Raising a lower bound with many small moment matrices: 5 electrons in 5 orbitals of the radical C#CC1=C[CH]1 with its C2–C3 bond stretched to 2.00 Å

The radical C₅H₃ (SMILES C#CC1=C[CH]1, with its heavy atoms numbered from the left), with its C2–C3 bond stretched from 1.34 to 2.00 Å. Bond lengths in Å: C1–C2 1.22. We keep 5 electrons in 5 localized ROHF/6-31G* orbitals of the doublet, and freeze the other 28. Filled in the mean field: 1 = σ(C2–C3), 2 = π(C1–C2). Half filled: 3 = sp(C2) − sp(C3). Empty: 4 = π*(C1–C2), 5 = σ*(C2–C3).

Let a_p and b_p remove an up and a down electron from orbital p, and E_pq = a_p†a_q + b_p†b_q. Then H = Σ h_pq E_pq + ½ Σ (pq|rs) (E_pq E_rs − δ_qr E_ps) is defined by these rounded integrals, with h_pq = h_qp and (pq|rs) = (qp|rs) = (rs|pq). Any others are set to zero. That can drop small repulsion integrals. With that and the rounding, this H is only a model of the active space. Energies are in millihartree.
h11 = −2167, h22 = −1700, h33 = −1559, h44 = −1421, h55 = −1537, h12 = 9, h13 = −47, h14 = −35, h15 = −70, h23 = −31, h24 = 226, h25 = −19, h34 = −18, h35 = −209, h45 = −34
(11|11) = 557, (11|22) = 324, (11|33) = 421, (11|44) = 365, (11|55) = 492, (22|22) = 473, (22|33) = 241, (22|44) = 478, (22|55) = 272, (33|33) = 496, (33|44) = 264, (33|55) = 441, (44|44) = 514, (44|55) = 303, (55|55) = 537
(12|12) = 16, (13|13) = 76, (14|14) = 28, (15|15) = 111, (23|23) = 12, (24|24) = 132, (25|25) = 8, (34|34) = 18, (35|35) = 57, (45|45) = 16
(11|13) = 15, (11|14) = 9, (11|23) = 21, (11|24) = −97, (11|34) = 22, (11|35) = 74, (11|45) = 16, (22|13) = 57, (22|14) = 8, (22|15) = 68, (22|23) = −24, (22|25) = 8, (22|34) = −20, (22|35) = 64, (33|12) = −10, (33|13) = −74, (33|15) = −40, (33|23) = 26, (33|24) = −49, (33|34) = 39, (33|35) = −11, (44|13) = 65, (44|14) = 18, (44|15) = 82, (44|23) = −23, (44|24) = −13, (44|34) = −15, (44|35) = 76, (55|13) = −18, (55|15) = −60, (55|23) = 24, (55|24) = −74, (55|34) = 28, (55|35) = 21
(12|13) = 12, (12|14) = −18, (12|25) = 10, (12|34) = −12, (12|45) = −13, (13|15) = 63, (13|24) = −24, (13|34) = −18, (13|35) = 34, (14|15) = 13, (14|23) = −10, (14|25) = −11, (14|34) = 14, (14|45) = 20, (15|24) = −31, (15|34) = −10, (15|35) = 34, (23|24) = −18, (24|34) = −16, (24|35) = −26, (25|45) = −9, (34|45) = 12

E₀ is the lowest energy of this finite-basis H for 5 electrons with total spin 1/2. ⟨H⟩ is linear in the moments γ_pq = ⟨E_pq⟩ and Γ(pq|rs) = ⟨E_pq E_rs⟩ − δ_qr γ_ps, the spin-free one- and two-electron reduced density matrices (RDMs). As H is real, we can take the state to be real, with γ_pq = γ_qp and Γ(pq|rs) = Γ(rs|pq) = Γ(qp|sr). Minimizing ⟨H⟩ over all values of the moments that meet a chosen set of necessary conditions is a semidefinite program, and gives a lower bound (the variational 2-RDM method, or bootstrap).

Our operators are the excitations E_pq, the triplet excitations M_pq = √6 b_p†a_q, the singlet pairs S_pq = b_q a_p + b_p a_q, the triplet pairs T_pq = √6 a_q a_p, the hole pairs S† and T†, and c_p = √2 a_p and c†. The square roots only clear fractions. Averaging a state over all directions of its spin leaves γ and Γ unchanged, so we always do so, for trial states too. Then γ and Γ determine the averages of our operators' products. Normal ordering gives
⟨E_pq†E_rs⟩ = δ_pr γ_qs + Γ(qp|rs)
⟨S_pq†S_rs⟩ = Γ(pr|qs) + Γ(ps|qr)
⟨T_pq†T_rs⟩ = Γ(pr|qs) − Γ(ps|qr)
For holes, add 2δ_pq w_rs + 2δ_rs w_pq − δ_ps w_rq − δ_rq w_ps to each Γ(pq|rs), where w = δ − γ.

The N-representability conditions that we impose are:
- Sum rules, two for the number of electrons and one for the total spin: Σ γ_pp = 5, Σ_r Γ(pq|rr) = 4γ_pq and Σ Γ(pq|qp) = −4.
- Box bounds: 0 ≤ γ_pp ≤ 2, 0 ≤ Γ(pp|qq) ≤ 4, and any other γ is within ±1 and Γ within ±2.
- ⟨A†A⟩ ≥ 0 for each single operator A above.
- The square O†O has ⟨O†O⟩ ≥ 0 for every real combination O of the operators in a chosen basis, so that their moment matrix ⟨A†B⟩ is positive semidefinite. It has a block for each type of operator, and the constant 1 counts as type E. Complete blocks give the P (S, T), Q (S†, T†) and G (E, M) conditions.

This H is small enough to diagonalize, so we do that first. To make a trial state, we take the main kets of the exact lowest state, and optimize and round their amplitudes. This trial state, which we don't normalize, gives an upper bound. In its kets, pq creates the singlet pair a_p†b_q† + a_q†b_p†, pp creates a_p†b_p†, and a lone p creates a_p†.
ψ = 100|11 22 3⟩ − 16|11 44 3⟩ − 11|22 55 3⟩ + 7|22 33 5⟩ + 5|22 35 1⟩ + 5|22 55 1⟩ − 4|11 22 5⟩ − 4|11 33 4⟩ + 3|11 24 5⟩ + 3|11 25 3⟩ − 3|12 45 3⟩ − 2|11 44 2⟩ + 2|12 33 4⟩ + 2|22 33 1⟩ − 2|22 34 1⟩ − 2|22 44 3⟩ + 2|44 55 3⟩ − |22 45 3⟩ − |33 44 5⟩ − |35 44 1⟩
Its energy is U ≈ −5812.606, and its correlation energy, counted from its first ket, is 50. The orbitals hold 1.95, 1.94, 1.00, 0.06 and 0.05 electrons. By the gap we mean U minus the lower bound, and by a gain or loss a rise or fall of the lower bound. We also solve with complete blocks beforehand, and use that bound and E₀ to judge our progress and decide when to stop.

We start with these operators in the basis:
Complete blocks: M, S†, T
The bound is then −6132.

Small matrices are cheaper than large ones, so instead of enlarging that basis we now choose small sets of operators of one type, and require each set's own moment matrix to be positive semidefinite. Sets may overlap. A step can start a new set, extend one, or merge two, and its cost is the number of new entries below the diagonal. At each step we look for moves that would rule out the current minimizer, and shortlist them by cheap estimates that use ψ. We try each candidate by solving again, and keep the one that gains most for its cost. Those that we show or work through are picked afterwards: the best of each sort of move, and a random sample of the others. Choices are made before rounding, and ties or very near ties are broken arbitrarily. Gains, losses and computed bounds follow from the rounded gaps, so a very small gain or loss shows as zero. Moments, matrix entries, weights and other diagnostics are each rounded from unrounded values, so they can disagree in the last digits, or show as zero when small. Numbers are computed in floating point unless they are called proved. Proved bounds are rounded outwards, and the windows between them come from the printed numbers, as do percentages. By the minimizer we mean the optimal moments, taken near their analytic centre if they aren't unique.

Steps 1 to 6, showing only what we keep:
step | gap | choice | cost | gain
1 | 319 | start {S35, S55} | 1 | 11
2 | 308 | start {S24, S44} | 1 | 8
3 | 300 | add S22 to {S24, S44} | 2 | 13
4 | 286.7 | start {S33, S35} | 1 | 5.9
5 | 280.8 | add S13 to {S35, S55} | 2 | 9.2
6 | 271.6 | start {T13†, T35†} | 1 | 4.2

The dual solution is a certificate: it writes ⟨H⟩ as the bound plus nonnegative terms, such as weighted squares. A term's slack is its value in ψ, so the slacks add up to the gap and show where the bound, or ψ, falls short. In a tight certificate, an operator's square can therefore have a large weight only if the operator nearly annihilates ψ. A certificate's split into squares isn't unique, so squares that we quote in different places can come from different splits.

Step 7. The gap is 267.4. We try 18 candidates, and show 6.
Slack in each block or other part of the certificate, leaving out any that rounds to zero: M 62, S 22, S† 79, T 95, T† 9.
candidate | a violated O | ⟨O†O⟩ | in ψ | cost | gain
add T15† to {T13†, T35†} | T15† − 0.9 T13† − 0.4 T35† | −0.81 | 0.47 | 2 | 7.5
start {E15, E33, E44} | E15 − 0.8 E33 + 0.8 E44 | −0.53 | 0.74 | 3 | 5.1
start {S11, S33, S55} | S55 + 0.8 S33 + 0.3 S11 | −0.55 | 0.17 | 3 | 8.2
start {S15, S55} | S55 − 0.8 S15 | −0.34 | 0.041 | 1 | 4.1
start {S33, S55} | S33 + S55 | −0.33 | 0.093 | 1 | 1.3
start {T23†, T24†} | T24† − 0.8 T23† | −0.38 | 0.039 | 1 | 2.6
We start {S15, S55}.

Step 8. The gap is 263.3. We try 20 candidates, and show 9.
Terms with most slack, taking at most one from each block: the square of T35 − 0.53 T15 + 0.41 T13 + 0.23 T45 + … with weight 68 has 49; the square of M35 − 0.72 M13 − 0.7 M12 − 0.64 M53 + … with weight 11 has 24.
The off-diagonal moments that lower the minimizer's energy most, relative to ψ, are Γ(15|22) = −0.50 (−0.08 in ψ; coefficient 136 in ⟨H⟩, counting every term with this moment), Γ(22|35) = −0.49 (−0.05 in ψ; coefficient 128 in ⟨H⟩), Γ(15|44) = −0.28 (0.00 in ψ; coefficient 164 in ⟨H⟩) and Γ(11|24) = 0.22 (−0.01 in ψ; coefficient −194 in ⟨H⟩).
The minimizer has γ44 = 0.42 (0.06 in ψ) and Γ(11|22) = 2.87 (3.79 in ψ). For A = T14† and B = T12†,
⟨A†A⟩ = 6 − 3γ11 − 3γ44 + Γ(11|44) − Γ(14|41) = 0.41
⟨A†B⟩ = −3γ24 + Γ(11|24) − Γ(12|41) = 0.67, ⟨B†B⟩ = 6 − 3γ11 − 3γ22 + Γ(11|22) − Γ(12|21) = 0.65
So O = A − 0.8B has ⟨O†O⟩ = −0.25, against 0.13 in ψ.
candidate | a violated O | ⟨O†O⟩ | in ψ | cost | gain
merge {S33, S35} and {S13, S35, S55} | S33 + 0.7 S55 − 0.1 S13 | −0.27 | 0.093 | 2 | 2.8
add S34 to {S22, S24, S44} | S44 + 0.4 S22 − 0.4 S34 | −0.084 | 0.22 | 3 | 5.0
add S34 to {S33, S35} | S33 − 0.8 S35 + 0.7 S34 | −0.29 | 0.015 | 2 | 3.0
add S11 to {S13, S35, S55} | S35 + 0.6 S55 + 0.3 S11 | −0.17 | 0.19 | 3 | 3.1
add T15† to {T13†, T35†} | T15† − 0.9 T13† − 0.5 T35† | −1.0 | 0.69 | 2 | 9.0
start {S11, S35} | S35 + 0.2 S11 | −0.047 | 0.13 | 1 | 1.2
start {S33, S45} | S33 − 0.8 S45 | −0.20 | 0.035 | 1 | 0.7
start {T12†, T14†} | T14† − 0.8 T12† | −0.25 | 0.13 | 1 | 0.8
start {T13†, T15†} | T15† − 0.5 T13† | −0.24 | 0.083 | 1 | 2.5
We add T15† to {T13†, T35†}.

Step 9. The gap is 254.3. We try 19 candidates, and show 7.
The minimizer has Γ(12|25) = 0.50 (0.04 in ψ; coefficient 20 in ⟨H⟩), Γ(25|52) = −0.33 (−0.04 in ψ; coefficient 8 in ⟨H⟩), γ11 = 1.62 (1.95 in ψ), γ15 = −0.07, γ55 = 0.49 and Γ(12|21) = −1.38. For O = E25 − 0.9 E21,
⟨O†O⟩ = [γ55 + Γ(25|52)] + 0.81[γ11 + Γ(12|21)] − 1.8[γ15 + Γ(12|25)] = 0.16 + 0.19 − 0.77 = −0.42, against 0.061 in ψ.
candidate | a violated O | ⟨O†O⟩ | in ψ | cost | gain
merge {S33, S35} and {S13, S35, S55} | S33 − 0.7 S35 + 0.7 S55 − 0.2 S13 | −0.30 | 0.077 | 2 | 3.5
add S11 to {S15, S55} | S55 − 0.7 S15 + 0.2 S11 | −0.14 | 0.053 | 2 | 3.5
start {E15, E22, E33} | E15 − E33 + 0.6 E22 | −0.80 | 0.10 | 3 | 11.1
start {E21, E25} | E25 − 0.9 E21 | −0.42 | 0.061 | 1 | 3.3
start {E21, E25, E43} | E25 − 0.8 E21 + 0.4 E43 | −0.66 | 0.18 | 3 | 5.1
start {T12†, T14†, T25†} | T12† − 0.8 T14† − 0.8 T25† | −1.0 | 0.27 | 3 | 6.3
start {T15†, T23†} | T15† + 0.5 T23† | −0.18 | 0.059 | 1 | 0.5
We start {E15, E22, E33}.

Step 10. The gap is 243.2. We try 18 candidates, and show 8.
The minimizer has Γ(33|44) = 0.63 (0.06 in ψ), Γ(15|44) = −0.30 (0.00 in ψ; coefficient 164 in ⟨H⟩), Γ(15|33) = 0.34 (−0.04 in ψ; coefficient −80 in ⟨H⟩), γ33 = 0.89, γ44 = 0.42, γ55 = 0.50, Γ(15|51) = −0.04, Γ(33|33) = 0.25 and Γ(44|44) = 0.13. For O = E44 + 0.9 E15 − 0.7 E33,
⟨O†O⟩ = [γ44 + Γ(44|44)] + 0.81[γ55 + Γ(15|51)] + 0.49[γ33 + Γ(33|33)] + 1.8Γ(15|44) − 1.4Γ(33|44) − 1.26Γ(15|33) = 0.55 + 0.37 + 0.56 − 0.54 − 0.88 − 0.43 = −0.37, against 0.60 in ψ.
candidate | a violated O | ⟨O†O⟩ | in ψ | cost | gain
merge {S33, S35} and {S13, S35, S55} | S35 − 0.8 S33 − 0.8 S55 + 0.02 S13 | −0.44 | 0.017 | 2 | 6.3
add E44 to {E15, E22, E33} | E15 − E33 + E44 + 0.5 E22 | −1.2 | 0.08 | 3 | 27.5
add E51 to {E15, E22, E33} | E15 − 0.8 E33 + 0.5 E22 + 0.5 E51 | −0.53 | 0.35 | 3 | 15.0
add E55 to {E15, E22, E33} | E15 − 0.7 E33 + 0.6 E22 − 0.6 E55 | −0.25 | 0.25 | 3 | 8.0
start {E21, E25, E45} | E25 − 0.7 E21 − 0.7 E45 | −0.69 | 0.10 | 3 | 4.2
start {S24, S34} | S24 − 0.5 S34 | −0.094 | 0.012 | 1 | 2.0
start {T12†, T23†, T24†} | T23† − T24† − 0.4 T12† | −1.1 | 0.06 | 3 | 8.2
start {T23†, T24†} | T24† − 0.9 T23† | −0.73 | 0.050 | 1 | 5.4
We add E44 to {E15, E22, E33}.

Step 11. The gap is 215.7. We try 21 candidates, and show 5.
The minimizer has γ44 = 0.368 (0.06 in ψ), Γ(22|22) = 1.46 (1.93 in ψ), γ22 = 1.65, Γ(22|44) = 0.06 and Γ(44|44) = 0.13. For O = E44 + 0.8 E22 − 1.7,
⟨O†O⟩ = [γ44 + Γ(44|44)] + 0.64[γ22 + Γ(22|22)] + 2.89 + 1.6Γ(22|44) − 3.4γ44 − 2.72γ22 = 0.50 + 1.99 + 2.89 + 0.10 − 1.25 − 4.49 = −0.26, against 0.017 in ψ.
candidate | a violated O | ⟨O†O⟩ | in ψ | cost | gain
merge {S33, S35} and {S13, S35, S55} | S35 − 0.9 S55 − 0.8 S33 + 0.04 S13 | −0.66 | 0.024 | 2 | 11.7
add the constant to {E15, E22, E33, E44} | E44 + 0.9 E22 + 0.7 E15 − 1.6 | −0.55 | 0.053 | 4 | 53.9
add E53 to {E15, E22, E33, E44} | E15 − 0.9 E33 + 0.7 E44 + 0.6 E53 + 0.5 E22 | −0.32 | 0.32 | 4 | 12.5
start {S24, S34} | S24 − 0.8 S34 | −0.24 | 0.022 | 1 | 4.6
start {T23†, T24†} | T24† − 0.6 T23† | −0.32 | 0.023 | 1 | 2.6
We add the constant to {E15, E22, E33, E44}.

Step 12. The gap is 161.8. We try 18 candidates, and show 9.
Off the diagonal, the energy is lowered most by Γ(15|24) = 0.57 (0.06 in ψ; coefficient −62 in ⟨H⟩), Γ(11|24) = 0.14 (−0.01 in ψ; coefficient −194 in ⟨H⟩), Γ(13|22) = −0.28 (−0.05 in ψ; coefficient 114 in ⟨H⟩) and Γ(22|35) = −0.25 (−0.05 in ψ; coefficient 128 in ⟨H⟩).
candidate | a violated O | ⟨O†O⟩ | in ψ | cost | gain
merge {S33, S35} and {S13, S35, S55} | S55 + 0.9 S33 − 0.01 S13 | −0.62 | 0.090 | 2 | 9.7
merge {S33, S35} and {S15, S55} | S55 + 0.9 S33 + 0.1 S15 | −0.62 | 0.089 | 4 | 9.5
add E13 to {1, E15, E22, E33, E44} | E13 + 0.6 E15 − 0.5 E33 + 0.3 E22 | −0.31 | 0.061 | 5 | 28.2
add E55 to {1, E15, E22, E33, E44} | E44 − E55 + 0.8 E15 − 0.6 E33 + 0.4 E22 | −0.50 | 0.14 | 5 | 9.0
add S33 to {S13, S35, S55} | S55 + 0.9 S33 | −0.62 | 0.087 | 3 | 9.7
start {E15, E35, E42} | E15 + 0.8 E35 − 0.5 E42 | −0.41 | 0.46 | 3 | 2.5
start {S11, S33, S55} | S55 + 0.8 S33 + 0.2 S11 | −0.76 | 0.063 | 3 | 7.1
start {S24, S34} | S24 − 0.7 S34 | −0.11 | 0.018 | 1 | 1.2
start {T12†, T23†, T45†} | T23† − 0.8 T12† − 0.3 T45† | −0.67 | 0.55 | 3 | 10.4
We add E13 to {1, E15, E22, E33, E44}.

Step 13. The gap is 133.6. We try 18 candidates, and show 7.
Slack by part: single operators 2, E 6, M 43, S 3, S† 40, T 40.
The minimizer has Γ(35|35) = −0.28 (0.00 in ψ; coefficient 57 in ⟨H⟩), Γ(33|33) = 0.18 and Γ(55|55) = 0.08. For O = S55 + 0.8 S33,
⟨O†O⟩ = 2Γ(55|55) + 1.28Γ(33|33) + 3.2Γ(35|35) = 0.16 + 0.23 − 0.90 = −0.51, against 0.081 in ψ.
candidate | a violated O | ⟨O†O⟩ | in ψ | cost | gain
merge {S33, S35} and {S13, S35, S55} | S55 + 0.8 S33 + 0.2 S13 | −0.57 | 0.070 | 2 | 12.6
merge {S33, S35} and {S15, S55} | S55 + 0.8 S33 + 0.04 S15 | −0.52 | 0.082 | 4 | 12.9
add S55 to {S33, S35} | S55 + 0.8 S33 | −0.51 | 0.081 | 2 | 12.4
start {E15, E35, E42} | E15 + 0.8 E35 − 0.6 E42 | −0.44 | 0.65 | 3 | 4.1
start {E24, E51, E53} | E24 − 0.4 E53 − 0.3 E51 | −0.42 | 0.31 | 3 | 11.8
start {E24, E53} | E24 − 0.5 E53 | −0.17 | 0.25 | 1 | 2.1
start {S33, S55} | S55 + 0.8 S33 | −0.51 | 0.081 | 1 | 2.9
We merge {S33, S35} and {S13, S35, S55}.

Step 14. The gap is 121.0. We try 22 candidates, and show 6.
The minimizer has Γ(34|34) = −0.20 (0.00 in ψ; coefficient 18 in ⟨H⟩), Γ(22|22) = 1.63, Γ(23|23) = 0.00, Γ(24|24) = −0.43, Γ(33|33) = 0.19 and Γ(44|44) = 0.12. For O = S44 + 0.7 S33 + 0.2 S22,
⟨O†O⟩ = 2Γ(44|44) + 0.98Γ(33|33) + 0.08Γ(22|22) + 2.8Γ(34|34) + 0.8Γ(24|24) + 0.56Γ(23|23) = 0.24 + 0.19 + 0.13 − 0.56 − 0.34 + 0.00 = −0.34, against 0.024 in ψ.
candidate | a violated O | ⟨O†O⟩ | in ψ | cost | gain
add E51 to {1, E13, E15, E22, E33, E44} | E15 − 0.6 E33 + 0.4 E22 + 0.3 E51 | −0.15 | 0.12 | 6 | 15.8
add S33 to {S22, S24, S44} | S44 + 0.7 S33 + 0.2 S22 | −0.34 | 0.024 | 3 | 3.4
start {E15, E24, E51} | E24 − 0.5 E15 − 0.4 E51 | −0.26 | 0.26 | 3 | 3.8
start {S24, S34} | S24 − 0.8 S34 | −0.18 | 0.022 | 1 | 2.8
start {S33, S44, S45} | S33 + S44 − 0.9 S45 | −0.69 | 0.14 | 3 | 1.5
start {T23†, T24†} | T23† − 0.5 T24† | −0.21 | 0.071 | 1 | 1.5
We start {S24, S34}.

Step 15. The gap is 118.2. We try 21 candidates, and show 6.
Terms with most slack: the square of T45 − 0.96 T14 − 0.54 T25 − 0.47 T34 + … with weight 19 has 23; the square of S12† − 0.87 S14† + 0.76 S13† − 0.5 S34† + … with weight 32 has 16.
candidate | a violated O | ⟨O†O⟩ | in ψ | cost | gain
add E51 to {1, E13, E15, E22, E33, E44} | E15 − 0.6 E33 + 0.3 E22 + 0.3 E51 | −0.12 | 0.10 | 6 | 16.3
add S33 to {S22, S24, S44} | S44 + 0.7 S33 + 0.2 S22 | −0.36 | 0.024 | 3 | 2.6
start {E13, E24, E42} | E24 − 0.9 E13 + 0.5 E42 | −0.38 | 0.25 | 3 | 4.5
start {E24, E51, E53} | E24 − 0.4 E53 − 0.3 E51 | −0.36 | 0.31 | 3 | 9.9
start {S33, S34, S44} | S33 + 0.8 S34 + 0.6 S44 | −0.50 | 0.055 | 3 | 1.4
start {T23†, T24†, T45†} | T23† − 0.5 T24† − 0.1 T45† | −0.33 | 0.13 | 3 | 4.4
We start {E24, E51, E53}.

Step 16. The gap is 108.3. We try 21 candidates, and show 7.
The minimizer has Γ(13|24) = 0.52 (0.02 in ψ; coefficient −48 in ⟨H⟩), Γ(13|42) = 0.12 (−0.01 in ψ; coefficient −48 in ⟨H⟩), γ22 = 1.74, γ33 = 0.98, γ44 = 0.30, Γ(13|31) = −0.89, Γ(24|24) = −0.48 and Γ(24|42) = −0.14. For O = E13 − 0.8 E24 − 0.5 E42,
⟨O†O⟩ = [γ33 + Γ(13|31)] + 0.64[γ44 + Γ(24|42)] + 0.25[γ22 + Γ(24|42)] − 1.6Γ(13|42) − Γ(13|24) + 0.8Γ(24|24) = 0.09 + 0.10 + 0.40 − 0.19 − 0.52 − 0.38 = −0.50, against 0.29 in ψ.
candidate | a violated O | ⟨O†O⟩ | in ψ | cost | gain
merge {1, E13, E15, E22, E33, E44} and {E24, E51, E53} | E13 − E24 + 0.4 E53 + 0.3 E51 | −0.41 | 0.26 | 18 | 35.3
add E51 to {1, E13, E15, E22, E33, E44} | E15 − 0.6 E33 + 0.5 E44 + 0.3 E22 + 0.3 E51 | −0.19 | 0.092 | 6 | 15.0
add E15 to {E24, E51, E53} | E24 − 0.8 E15 − 0.4 E51 − 0.4 E53 | −0.30 | 0.32 | 3 | 5.7
add E42 to {E24, E51, E53} | E24 + 0.3 E42 − 0.3 E53 − 0.2 E51 | −0.18 | 0.16 | 3 | 10.4
start {E13, E24, E42} | E13 − 0.8 E24 − 0.5 E42 | −0.50 | 0.29 | 3 | 4.8
start {T12†, T14†, T23†} | T14† + 0.9 T23† − 0.7 T12† | −0.72 | 0.23 | 3 | 4.3
start {T23†, T24†} | T23† − 0.7 T24† | −0.42 | 0.067 | 1 | 4.4
We start {T23†, T24†}.

Step 17. The gap is 103.9. We try 24 candidates, and show 5.
candidate | a violated O | ⟨O†O⟩ | in ψ | cost | gain
merge {S22, S24, S44} and {S24, S34} | S44 − 0.8 S34 + 0.3 S22 | −0.19 | 0.083 | 2 | 4.4
add E42 to {E24, E51, E53} | E24 + 0.3 E42 − 0.3 E53 − 0.2 E51 | −0.18 | 0.16 | 3 | 11.8
add S34 to {S13, S33, S35, S55} | S34 + 0.8 S33 | −0.26 | 0.030 | 4 | 2.4
add S33 to {S24, S34} | S34 + 0.8 S33 | −0.26 | 0.030 | 2 | 1.7
start {E24, E31, E35} | E24 − 0.7 E35 − 0.6 E31 | −0.51 | 0.33 | 3 | 5.4
We add E42 to {E24, E51, E53}.

Steps 18 to 24, showing only what we keep:
step | gap | choice | cost | gain
18 | 92.1 | merge {S22, S24, S44} and {S24, S34} | 2 | 7.2
19 | 84.9 | add E51 to {1, E13, E15, E22, E33, E44} | 6 | 13.7
20 | 71.2 | add E31 to {E24, E42, E51, E53} | 4 | 11.0
21 | 60.2 | add E35 to {E24, E31, E42, E51, E53} | 5 | 4.9
22 | 55.3 | add E15 to {E24, E31, E35, E42, E51, E53} | 6 | 7.4
23 | 47.9 | add E34 to {1, E13, E15, E22, E33, E44, E51} | 7 | 6.6
24 | 41.3 | start {E45, E54} | 1 | 0.9

We stop here to keep the program small. We end with 8 sets and 67 entries, for which the bound is −5853.0 and the gap is 40.4:
set | loss if removed
E15, E24, E31, E35, E42, E51, E53 | 50.2
1, E13, E15, E22, E33, E34, E44, E51 | 144.4
E45, E54 | 0.9
S15, S55 | 0.0
S13, S33, S35, S55 | 38.9
S22, S24, S34, S44 | 2.0
T13†, T15†, T35† | 0.0
T23†, T24† | 0.0
Merging all the sets of each type would take 151 entries and leave a gap of 21.13.

Completing every block, which gives all of P, Q and G, would leave a gap of 10.81. Adding the T1 and T2 conditions as well, ⟨O†O + OO†⟩ ≥ 0 for every cubic O, would leave 2.428.

The sum-of-squares certificate for the conditions that we chose, rounded to rational numbers and verified in exact arithmetic, proves E₀ ≥ −5853.0. These are some of its main squares:
weight | operator | slack
196 | E44 + 0.94 E22 + 0.56 E15 − 1.93 + … | 5.0
124 | E24 + 0.22 E42 − 0.21 E15 − 0.2 E35 + … | 3.0
59 | S13† + 0.44 S11† − 0.35 S33† + 0.25 S15† + … | 3.0
34 | S22† + 0.64 S24† − 0.6 S23† + 0.25 S44† + … | 1.5
31 | M24 − 0.76 M11 − 0.2 M44 − 0.19 M42 + … | 1.5
27 | M15 + 0.21 M45 − 0.2 M14 − 0.15 M51 + … | 2.2
The sum E22 + E44 counts the electrons in π(C1–C2) and π*(C1–C2) together, and that number fluctuates much less than its parts: its variance is 0.0060 in ψ, against 0.11 for E44 alone.
To see why E24 and E42 go together, note that E24|11 44 3⟩ = E42|11 22 3⟩. These kets have amplitudes −16 and 100 in ψ, so they cancel in E24 + 0.16 E42. Its square averages to 0.0078 in ψ, against 0.057 for E24 alone.
Since S13† puts an electron into the nearly full σ(C2–C3), it nearly annihilates ψ, and its square averages to only 0.019 there.

With the trial state, we have proved −5853.0 ≤ E₀ ≤ −5812.6, a window of 40.4, or 81% of ψ's correlation energy. Our earlier diagonalization gave E₀ ≈ −5814.2, so the lower bound is off by 38.8 and the upper by 1.6.